Slowest relaxation of a stirred mixture of 4 species

N particles react by
A + C ⇌ A + D, k = 6 forward, 9 back
A + C ⇌ 2B, k = 2 forward, 2 back
A + D ⇌ 2B, k = 6 forward, 4 back
2C ⇌ C + D, k = 6 forward, 9 back
2C ⇌ 2D, k = 12 forward, 27 back
C + D ⇌ 2D, k = 6 forward, 9 back
at rates k·nn′/N, or k·n(n − 1)/N for like reactants. Bound the master equation's least nonzero decay rate Δ, over all compositions, as N → ∞.

All bounds are rounded outwards (lower ones down, upper ones up). The percentage width comes from the printed bounds.

Write dp/dt = −Hp/N. Detailed balance holds at A:B:C:D = 3:3:3:2, so H is similar to a sum of positive terms hᵢⱼ, one for each pair of particles. It conserves n(B) + 2n(C) + 2n(D). Two particles: H = [[8,−9,−4], [−6,15,−8], [−2,−6,12]] on AC,AD,BB; H = [[36,−9,−54], [−12,15,−18], [−24,−6,72]] on CC,CD,DD; and H = 0 on any other pair. So a pair term has norm at most 94.398.

Upper bounds. The fractions obey a′ = −2ac − 6ad + 6b², b′ = 4ac + 12ad − 12b², c′ = −8ac + 9ad + 2b² − 30c² + 3cd + 63d², d′ = 6ac − 15ad + 4b² + 30c² − 3cd − 63d². Near an equilibrium, linear observables are eigenfunctions up to an error of order 1/√N, so each nonzero eigenvalue x of the linearized dynamics is at least Δ. Among the species present, its matrix is minus the Jacobian. For absent species it is instead minus the rate matrix of one such particle in that background, which counts as lost when a reaction leaves two of them. A search for equilibria with low x gave these examples. By composition A:B:C:D,
1:0:0:0 has [[0,0,0,0], [0,0,0,0], [0,0,8,−9], [0,0,−6,15]], x²(x² − 23x + 66) = 0, so Δ ≤ (23 − √265)/2 ≤ 3.36059.
0:0:3:2 has [[18,0,0,0], [0,0,0,0], [0,0,174,−261], [0,0,−174,261]]/5, x²(5x − 18)(x − 87) = 0, so Δ ≤ 18/5.
1:6:36:24 has [[216,−72,2,6], [−432,144,−4,−12], [72,−24,2096,−3141], [144,−48,−2094,3147]]/67, x²(4489x² − 375401x + 1904658) = 0, so Δ ≤ 5.426.
3:3:3:2 has [[18,−36,6,18], [−36,72,−12,−36], [6,−12,198,−288], [12,−24,−192,306]]/11, x²(121x² − 6534x + 49392) = 0, so Δ ≤ 9.090.
3:6:12:8 has [[72,−72,6,18], [−144,144,−12,−36], [24,−24,720,−1071], [48,−48,−714,1089]]/29, x²(841x² − 58725x + 407106) = 0, so Δ ≤ 7.805.

Lower bounds. H² sums products of pair terms that coincide (≥ 0), share one particle (T) or are disjoint (R ≥ 0). If T + tR ≥ κH for n particles and some fixed t, averaging over the n-subsets of N particles gives T + tR(n − 3)/(N − 3) ≥ κH(N − 2)/(n − 2). For large N the left side is at most H², so Δ ≥ κ/(n − 2). For n = 3, κ is the least generalized eigenvalue away from the zero mode. On the classes of connected states on which H acts:
AAC,AAD,ABB: H = [[16,−18,−4], [−12,30,−8], [−4,−12,12]], T = [[236,−414,40], [−276,558,−96], [40,−144,56]], κ² − 23κ + 66 = 0, κ = (23 − √265)/2
ABC,ABD,BBB: H = [[8,−9,−12], [−6,15,−24], [−2,−6,36]], T = [[16,48,−288], [32,96,−576], [−48,−144,864]], κ(κ − 24) = 0, κ = 0
ACC,ACD,ADD,BBC,BBD: H = [[52,−18,−54,−4,0], [−24,38,−36,−8,−4], [−24,−12,102,0,−8], [−4,−6,0,12,0], [0,−2,−12,0,12]], T = [[1496,−630,−1998,−104,504], [−840,1470,−2412,−112,96], [−888,−804,4986,192,−672], [−104,−84,432,8,24], [336,48,−1008,16,48]], κ = −11.93
BCC,BCD,BDD: H = [[36,−9,−54], [−12,15,−18], [−24,−6,72]], T = [[0,0,0], [0,0,0], [0,0,0]], κ² = 0, κ = 0
CCC,CCD,CDD,DDD: H = [[108,−18,−54,0], [−36,66,−36,−162], [−72,−24,102,−54], [0,−24,−12,216]], T = [[8100,−1566,−5022,5832], [−3132,6174,−972,−26730], [−6696,−648,8334,−10530], [1728,−3960,−2340,31428]], 7κ³ − 1992κ² + 171513κ − 4591080 = 0, κ = 56.28
That proves nothing.
For n = 4, t = 1, κ is the least generalized eigenvalue away from the zero mode. On the worst classes of connected states on which H acts:
AAAC,AAAD,AABB: H = [[24,−27,−4], [−18,45,−8], [−6,−18,12]], T + R = [[708,−1242,80], [−828,1674,−192], [120,−432,112]], κ² − 46κ + 264 = 0, κ = 23 − √265
AACC,AACD,AADD,ABBC,ABBD,BBBB: H = [[68,−27,−54,−4,0,0], [−36,61,−54,−8,−4,0], [−24,−18,132,0,−8,0], [−8,−12,0,20,−9,−24], [0,−4,−24,−6,27,−48], [0,0,0,−2,−6,72]], T + R = [[3720,−1962,−3672,−128,576,96], [−2616,4430,−6732,−288,160,384], [−1632,−2244,11988,288,−1008,384], [−256,−432,1296,304,−48,−1728], [768,160,−3024,−32,752,−3456], [16,48,144,−144,−432,4320]], κ = 5.151
ABCC,ABCD,ABDD,BBBC,BBBD: H = [[52,−18,−54,−12,0], [−24,38,−36,−24,−12], [−24,−12,102,0,−24], [−4,−6,0,36,0], [0,−2,−12,0,36]], T + R = [[1528,−582,−1998,−600,1512], [−776,1582,−2316,−912,0], [−888,−772,5178,576,−2592], [−200,−228,432,888,72], [336,0,−1296,48,1008]], κ = 4.089
ACCC,ACCD,ACDD,ADDD,BBCC,BBCD,BBDD: H = [[132,−27,−54,0,−4,0,0], [−54,97,−54,−162,−8,−4,0], [−72,−36,140,−81,0,−8,−4], [0,−24,−18,261,0,0,−8], [−6,−6,0,0,48,−9,−54], [0,−4,−12,0,−12,27,−18], [0,0,−2,−18,−24,−6,84]], T + R = [[14316,−3762,−7560,8748,−496,576,432], [−7524,12602,−5364,−36612,−704,16,2016], [−10080,−3576,18744,−23274,768,−976,−96], [2592,−5424,−5172,52866,384,288,−2496], [−744,−528,864,1944,880,−192,−1296], [1152,16,−1464,1944,−256,416,−384], [288,672,−48,−5616,−576,−128,1824]], κ = 5.522
So Δ ≥ 2.04.

Lower bounds on Δ as n grows. Knabe's version uses only the n-particle gap ε and the pair term's norm, and the other columns are κ/(n − 2):
n | largest matrix | gap ε of H ≥ | Knabe (ε − 94.398)/(n − 2) | t = 0 | t = 1 | t = 100 | seconds
3 | 5 | 11.34 | none | fails (≈ −12) | fails (≈ −12) | fails (≈ −12) | 0.02
4 | 7 | 20.84 | none | fails (≈ −2.0) | 2.04 | 2.04 | 0.05
5 | 9 | 24.28 | none | 1.99 | 3.13 | 3.22 | 0.07
7 | 15 | 31.07 | none | 3.18 | 3.347 | 3.36058 | 0.1
10 | 26 | 41.2 | none | 3.341 | 3.36058 | 3.36058 | 0.2
15 | 51 | 58.03 | none | 3.36058 | 3.36058 | 3.36058 | 0.4
25 | 126 | 91.66 | none | 3.36058 | 3.36058 | 3.36058 | 2

So 3.36058 ≤ Δ ≤ 3.36059, a width of under 0.001% of the upper bound. A worst state (uncertified) at n = 25, t = 100 has mean composition 95:1:3:1%, against 100:0:0:0% for the best equilibrium above.